Inner projections for two charged anyons with statistics parameter 1/3 in a trap

Two anyons in a plane gain the phase exp(iπα), α = 1/3, on exchange, and their wavefunction vanishes at contact. They have H = ½(p₁² + p₂² + r₁² + r₂²) + V in oscillator units, with V = 0.5/r at distance r. E is the lowest level with relative angular momentum α and an unexcited centre of mass.

Bounds are rounded outwards (lower ones down, upper ones up). Gaps come from the printed numbers.

Write the state as f(r) times the free r^(1/3) exp(−r²/4). On f, H = 7/3 + K + V, and means ⟨…⟩ have the weight r^(5/3) exp(−r²/2). Here Krᵏ = k rᵏ − k(k + 2/3) rᵏ⁻², so Kr = −(5/3)/r + r and Kr² = −16/3 + 2r². Its levels are 0, 2, 4, … ⟨Krᵏ⟩ = 0 and ⟨r⟩ = μ = √2 Γ(11/6)/Γ(4/3) ≈ 1.489719 give ⟨r⁻¹⟩ = (3/5)μ, ⟨r²⟩ = 8/3, ⟨r³⟩ = (11/3)μ, ⟨r⁴⟩ = 112/9 and ⟨r⁵⟩ = (187/9)μ.

Schwarz's inequality gives V ≥ |g⟩⟨g|/⟨g²/V⟩ for any g. Choosing g = (K − ε)f makes this weaker repulsion solvable: it lifts as many of K's levels above ε as the quadratic form G = ⟨fg⟩ + ⟨g²/V⟩ has negative directions. Try f = 1 + (3/10)r, with Kf = −(1/2)/r + (3/10)r and 1/V = r/0.5:
⟨f²⟩ = ⟨1 + (3/5)r + (9/100)r²⟩ = 1 + (3/5)μ + 6/25 = 31/25 + (3/5)μ
⟨f Kf⟩ = ⟨−(1/2)/r − 3/20 + (3/10)r + (9/100)r²⟩ = −(3/10)μ − 3/20 + (3/10)μ + 6/25 = 9/100
⟨rf²⟩ = ⟨r + (3/5)r² + (9/100)r³⟩ = μ + 8/5 + (33/100)μ = 8/5 + (133/100)μ
⟨rf Kf⟩ = ⟨−1/2 − (3/20)r + (3/10)r² + (9/100)r³⟩ = −1/2 − (3/20)μ + 4/5 + (33/100)μ = 3/10 + (9/50)μ
⟨r(Kf)²⟩ = ⟨(1/4)/r − (3/10)r + (9/100)r³⟩ = (3/20)μ − (3/10)μ + (33/100)μ = (9/50)μ.
So G ≈ 0.62630 − 4.4064ε + 7.1627ε², negative from 0.223 to 0.392. Hence E − 7/3 ≥ 0.392. This f has the exact cusp, so (K + V)f = 3/20 + (3/10)r, with mean 0.42363 and variance 0.00639. Temple's bound with the free level 2 is 0.419.

At ε = 0.42, one level must be lifted:
f = 1 + 0.26r − 0.018r²
g ≈ −0.433333/r − 0.324 + 0.1508r − 0.02844r² (used unrounded)
⟨fg⟩ ≈ ⟨−0.433333/r − 0.436667 + 0.07436r + 0.0166r² − 0.0101088r³ + 0.00051192r⁴⟩ ≈ −0.717798
⟨g²/V⟩ ≈ ⟨0.375556/r + 0.5616 − 0.0514347r − 0.146141r² + 0.0823395r³ − 0.017155r⁴ + 0.00161767r⁵⟩ ≈ 0.717302.
G ≈ −0.000496 < 0, so E − 7/3 ≥ 0.42. Bazley's projection on 1, 2, 4, 8 and 16 of K's eigenfunctions gives 0.335, 0.375, 0.396, 0.407 and 0.4135.

Building f from the first n of 1, r, r², …, with Rayleigh–Ritz in the same, encloses E − 7/3. Gaps are relative to V's shift of this level, about 0.421.
n | lower | upper | gap | time
2 | 0.4165 | 0.4210 | 1.1% | 7 ms
3 | 0.42027 | 0.42059 | 0.076% | 8 ms
4 | 0.420539 | 0.420567 | 0.0067% | 10 ms
6 | 0.42056479 | 0.42056503 | 5.7×10⁻⁵% | 20 ms
8 | 0.4205650190 | 0.4205650215 | 5.9×10⁻⁷% | 30 ms
So 2.7538983523 ≤ E ≤ 2.7538983549.